Weighted Anderson clusters for the spin-1 Heisenberg J₁–J₂ chain with four-spin exchange

Each site n ∈ ℤ has a spin Sₙ of length 1 (ħ = 1), and

H = Σₙ [Sₙ·Sₙ₊₁ + Sₙ·Sₙ₊₂ − 0.5 (Sₙ·Sₙ₊₁)(Sₙ₊₂·Sₙ₊₃)].

Bound the ground-state energy per site, e, by sharing each coupling among its copies in a finite cluster, equally and then optimally.

Gaps come from the printed, rounded bounds.

If the translates of K add up to H, then e is at least K's lowest level. All bounds are verified and rounded outwards. On S₁…S₄, equal shares give

K = (1/3) (S₁·S₂ + S₂·S₃ + S₃·S₄) + (1/2) (S₁·S₃ + S₂·S₄) − (1/2) (S₁·S₂)(S₃·S₄).

For total spin 0, with S₁ + S₂ of length 0, 1 or 2, the matrix is [[−10/3, −4√3/9, 0], [−4√3/9, −11/6, −√15/9], [0, −√15/9, −11/6]]. The sectors of K begin at −3.674 for total spin 0 (3 multiplets), −2.567 for 1 (6), −1.229 for 2 (6), 0.088 for 3 (3) and 1.5 for 4 (1). The lowest is a root of 36λ³ + 252λ² + 533λ + 342. So e ≥ −3.674.

The lowest multiplet has ⟨S₁·S₂⟩ = −1.81, ⟨S₂·S₃⟩ = 0.80 and ⟨S₃·S₄⟩ = −1.81. To first order, moving part of a positive coupling to a copy with a higher mean raises the level. Optimizing and rounding gives

K = 0.15 S₁·S₂ + 0.7 S₂·S₃ + 0.15 S₃·S₄ + 0.5 S₁·S₃ + 0.5 S₂·S₄ − 0.5 (S₁·S₂)(S₃·S₄).

For total spin 0, with S₁ + S₂ of length 0, 1 or 2, the matrix is [[−13/5, −√3/5, 0], [−√3/5, −33/20, −√15/20], [0, −√15/20, −11/4]]. The sectors of K begin at −2.813 for total spin 0, −2.512 for 1, −1.771 for 2, −0.451 for 3 and 1.5 for 4. The lowest is a root of 100λ³ + 700λ² + 1582λ + 1137. So e ≥ −2.813. This cluster's −2.810 in the table below uses the shares before rounding.

Matrix-product states of bond dimension χ give e ≤ −1.961 (χ = 2), −2.231 (χ = 4), −2.249 (χ = 8) and −2.257 (χ = 16 to 48). The table has each cluster's lower bound with equal shares, that level's total spin, and the bound with optimized shares. A gap is the distance to −2.257 as a fraction of |e| ≈ 2.257.

cluster | states | equal shares | total spin | gap | optimized | gap | time
S₁…S₄ | 81 | −3.674 | 0 | 63% | −2.810 | 25% | 0.02 s
S₁…S₅ | 243 | −2.480 | 1 | 9.9% | −2.404 | 6.5% | 0.05 s
S₁…S₆ | 729 | −2.869 | 0 | 27% | −2.354 | 4.3% | 0.3 s
S₁…S₇ | 2187 | −2.342 | 1 | 3.8% | −2.313 | 2.5% | 0.4 s
S₁…S₈ | 6561 | −2.660 | 0 | 18% | −2.312 | 2.4% | 4 s
S₁…S₉ | 19683 | −2.317 | 1 | 2.7% | −2.286 | 1.3% | 7 s

So −2.286 ≤ e ≤ −2.257. The lower bound comes from the row S₁…S₉, whose shares are listed below. Optimized, S₁…S₇ already beats the −2.317 of nine spins with equal shares. On S₁…S₇ optimizing gains 0.029. With the rest kept equal, reweighting Sₙ·Sₙ₊₁ and Sₙ·Sₙ₊₂ alone recovers 95% of the unrounded gain; (Sₙ·Sₙ₊₁)(Sₙ₊₂·Sₙ₊₃) alone, 12% (separate gains need not add up).

On S₁…S₉, the rounded shares below, listed from left to right, prove e ≥ −2.286. At the optimum, some state of the lowest level gives all copies of a term one mean. The means are uncertified.

term | copies' means at equal shares | new shares | common mean at the optimum | trial state
Sₙ·Sₙ₊₁ | −0.53, −0.38, −0.43, −0.43, −0.43, −0.43, −0.38, −0.53 | −0.01, 0.14, 0.16, 0.21, 0.21, 0.16, 0.14, −0.01 | −0.466 | −0.512
Sₙ·Sₙ₊₂ | −1.01, −1.05, −0.95, −0.87, −0.95, −1.05, −1.01 | 0.08, 0.12, 0.21, 0.18, 0.21, 0.12, 0.08 | −0.911 | −0.833
(Sₙ·Sₙ₊₁)(Sₙ₊₂·Sₙ₊₃) | 1.90, 1.69, 1.74, 1.74, 1.69, 1.90 | −0.04, −0.09, −0.12, −0.12, −0.09, −0.04 | 1.817 | 1.824

Periodic rings have the uncertified energies per site −2.3098 for 8 sites (below [−2.286, −2.257]), −1.9476 for 9 (above) and −2.2308 for 10 (above).

With coupling J on (Sₙ·Sₙ₊₁)(Sₙ₊₂·Sₙ₊₃), the cluster S₁…S₄ has these rounded best shares. The upper bounds use χ ≤ 16.

J | equal-share bound | shares of Sₙ·Sₙ₊₁ | Sₙ·Sₙ₊₂ | e ≥ | e ≤
−0.25 | −2.859 | 0.2, 0.6, 0.2 | 0.5, 0.5 | −2.372 | −1.822
−0.75 | −4.579 | 0.1, 0.8, 0.1 | 0.5, 0.5 | −3.436 | −2.726
−1 | −5.523 | 0, 1, 0 | 0.5, 0.5 | −4 | −3.211
−1.5 | −7.463 | −0.2, 1.4, −0.2 | 0.5, 0.5 | −5.526 | −4.209